Cutting an 11-site piece of the triangular lattice into fragments: lower bounds in the extended Hubbard model

The sites, with one orbital each, lie on a triangular grid:

 1   2       3
   4   5   6   7   8
         9  10  11

The 18 nearest-neighbour bonds are 1–2, 4–5–6–7–8, 9–10–11, 1–4, 2–4, 2–5, 3–6, 3–7, 5–9, 6–9, 6–10, 7–10, 7–11 and 8–11. The Hamiltonian is H = −t Σ hᵢⱼ + U Σ nᵢ↑nᵢ↓ + V Σ (nᵢ − 1)(nⱼ − 1), where hᵢⱼ = Σσ (c†ᵢσ cⱼσ + h.c.) hops along a bond. Here t = 1, U = 4 and V = 1 on the bonds, so energies are in units of t.

We bound E₀, the lowest energy of this finite lattice model with 13 electrons, using interacting pieces of at most six sites.

Bounds are rounded outwards (lower ones down, upper ones up). Gaps and percentages come from the printed numbers.

From above, the best determinant found gives −1.323 and a Lanczos vector of spin 1/2 over 152,460 determinants gives E₀ ≤ −2.193, with a hopping energy of −12.8. For a lower bound, put xᵢ = nᵢ − 1 and qᵢ = xᵢ²/2. Since Σxᵢ = 2, the on-site terms equal 4Σqᵢ + 4, and any multiple μ(Σxᵢ − 2) can be subtracted. If H is cut into pieces, E₀ is at least the sum of their lowest eigenvalues, each taken over all electron numbers N and spins S (Anderson's bound).

Start with the bonds. Each term is shared equally among those of the 18 pieces that contain it. Here μ = 4.8, which leaves a constant of 13.6. Like pieces share a row.

piece | how many | N, S | energy ≥
−h₁₂ + 2q₁ + (4/3)q₂ − 2.4x₁ − 1.6x₂ + x₁x₂ | 3 | 3, 1/2 | −2.194
−h₂₄ + (4/3)(q₂ + q₄) − 1.6(x₂ + x₄) + x₂x₄ | 1 | 3, 1/2 | −1.934
−h₂₅ + (4/3)q₂ + q₅ − 1.6x₂ − 1.2x₅ + x₂x₅ | 5 | 2, 0 | −1.955
−h₃₆ + 2q₃ + 0.8q₆ − 2.4x₃ − 0.96x₆ + x₃x₆ | 3 | 2, 0 | −2.208
−h₅₆ + q₅ + 0.8q₆ − 1.2x₅ − 0.96x₆ + x₅x₆ | 3 | 2, 0 | −2.066
−h₆₇ + 0.8(q₆ + q₇) − 0.96(x₆ + x₇) + x₆x₇ | 1 | 2, 0 | −2.103
−h₆₉ + 0.8q₆ + (4/3)q₉ − 0.96x₆ − 1.6x₉ + x₆x₉ | 2 | 2, 0 | −2.064

So E₀ ≥ 13.6 − 3×2.194 − 1.934 − 5×1.955 − 3×2.208 − 3×2.066 − 2.103 − 2×2.064 = −23.744. The pieces' ground states disagree: ⟨q₁₁⟩ is 0.193 in {8, 11} but 0.269 in {7, 11} (the symmetry-averaged trial state has 0.151). Moving a little of a term to the piece where it contributes the higher energy raises the sum.

The next table tunes the shares, then adds a free-electron piece that spans the whole graph (its minimum is −Σ|one-electron levels|), and then lets overlapping pieces trade terms Sᵢ·Sⱼ, xᵢxⱼ and longer hops that cancel in the sum. Each entry has its own tuned μ. A piece that lies inside a larger one is dropped.

pieces | how many | sites in each | equal | tuned | free piece | trades | gap/hopping energy | seconds
bonds | 18 | 2 | −23.67 | −22.57 | −6.47 | −6.47 | 33% | 1.1
stars (a site and its neighbours) | 5 | 4–6 | −5.40 | −3.57 | −3.48 | −3.13 | 7.3% | 9.3
connected triples | 31 | 3 | −13.52 | −6.47 | −4.80 | −4.73 | 20% | 8.0
triangles | 8 | 3 | −7.63 | −6.63 | −4.80 | −4.79 | 20% | 1.0
connected sets of four | 50 | 4 | −12.22 | −4.31 | −4.02 | −3.82 | 13% | 72
fused triangles (joined in pairs where they share a bond) | 6 | 4 | −6.19 | −4.37 | −4.02 | −3.90 | 13% | 1.7

For the stars, the three steps remove 57%, 3% and 11% of the equal shares' gap.

Here is a whole certificate on the stars, with the shares from the column “free piece” rounded. Here μ = 1.88, which leaves a constant of 7.76. A piece's slack is its mean in the trial state less its bound.

piece | copies | N, S | energy ≥ | slack
−0.79(h₁₂ + h₁₄) − 0.76h₂₄ − 0.6(h₂₅ + h₄₅) + 4q₁ + 3.23(q₂ + q₄) + 0.43q₅ − 1.77x₁ − 1.12(x₂ + x₄) + 0.15x₅ + x₁x₂ + x₁x₄ + 0.3x₂x₄ − 0.14(x₂x₅ + x₄x₅) | 1 | 4, 0 | −1.848 | 0.126
−0.02h₂₄ − 0.06(h₂₅ + h₄₅) − 0.24h₅₆ − 0.21h₅₉ − 0.11h₆₉ + 0.77(q₂ + q₄) + 2.48q₅ + 0.07q₆ + 0.17q₉ − 0.54(x₂ + x₄) − 1.23x₅ − 0.09x₆ − 0.17x₉ + 0.7x₂x₄ + 1.14(x₂x₅ + x₄x₅) + 0.1x₅x₆ + 0.21x₅x₉ − 0.11x₆x₉ | 1 | 7, 1/2 | −0.523 | 0.175
−0.44(h₃₆ + h₅₉) − 0.42h₃₇ − 0.38h₅₆ − 0.41h₆₇ − 0.59h₆₉ − 0.5h₆,₁₀ − 0.15h₇,₁₀ − 0.56h₉,₁₀ + 1.84q₃ + 1.09q₅ + 3.51q₆ + 0.14q₇ + 3.47q₉ + 1.37q₁₀ − 0.89x₃ − 0.41x₅ − 1.4x₆ − 0.1x₇ − 1.32x₉ − 0.59x₁₀ + 1.15x₃x₆ − 0.23x₃x₇ + 0.9x₅x₆ + 0.79x₅x₉ + 0.41x₆x₇ + 1.07x₆x₉ + 0.88x₆x₁₀ − 0.01x₇x₁₀ + 0.69x₉x₁₀ | 1 | 6, 0 | −2.108 | 0.405
−0.54h₃₆ − 0.55h₃₇ − 0.39h₆₇ − 0.15h₆,₁₀ − 0.86h₇₈ − 0.58h₇,₁₀ − 0.78h₇,₁₁ − 0.87h₈,₁₁ − 0.59h₁₀,₁₁ + 2.16q₃ + 0.31q₆ + 3.8q₇ + 4q₈ + 1.21q₁₀ + 3.63q₁₁ − 0.97x₃ − 0.17x₆ − 1.67x₇ − 1.81x₈ − 0.54x₁₀ − 1.64x₁₁ − 0.15x₃x₆ + 1.23x₃x₇ + 0.61x₆x₇ − 0.08x₆x₁₀ + x₇x₈ + x₈x₁₁ + 0.88x₇x₁₀ + 1.03x₇x₁₁ + 0.78x₁₀x₁₁ | 1 | 7, 1/2 | −3.043 | 0.158
−0.06(h₆₇ + h₇,₁₁) − 0.03h₆₉ − 0.09h₆,₁₀ − 0.1h₇,₁₀ − 0.13h₉,₁₀ − 0.19h₁₀,₁₁ + 0.11q₆ + 0.06q₇ + 0.36q₉ + 1.42q₁₀ + 0.37q₁₁ − 0.03x₆ − 0.02x₇ − 0.11x₉ − 0.51x₁₀ − 0.12x₁₁ − 0.02x₆x₇ + 0.04x₆x₉ + 0.2x₆x₁₀ + 0.13x₇x₁₀ − 0.03x₇x₁₁ + 0.31x₉x₁₀ + 0.22x₁₀x₁₁ | 1 | 4, 0 | −0.371 | 0.109
−0.21(h₁₂ + h₁₄) − 0.22(h₂₄ + h₁₀,₁₁) − 0.34(h₂₅ + h₄₅) − 0.02h₃₆ − 0.03h₃₇ − 0.38h₅₆ − 0.35h₅₉ − 0.14(h₆₇ + h₇₈) − 0.27h₆₉ − 0.26h₆,₁₀ − 0.17h₇,₁₀ − 0.16h₇,₁₁ − 0.13h₈,₁₁ − 0.31h₉,₁₀ − 0.11x₁ − 0.22(x₂ + x₄) − 0.02x₃ − 0.39x₅ − 0.19x₆ − 0.09x₇ − 0.07x₈ − 0.28x₉ − 0.24x₁₀ − 0.12x₁₁ | 1 | free | −3.358 | 0.324

So E₀ ≥ 7.76 − 1.848 − 0.523 − 2.108 − 3.043 − 0.371 − 3.358 = −3.491. The slacks add up to 1.297, which is this certificate's gap up to rounding, and 31% of that lies in the piece on {3, 5, 6, 7, 9, 10}. The best entry in the table of all the cuts gives −3.13 ≤ E₀ ≤ −2.193.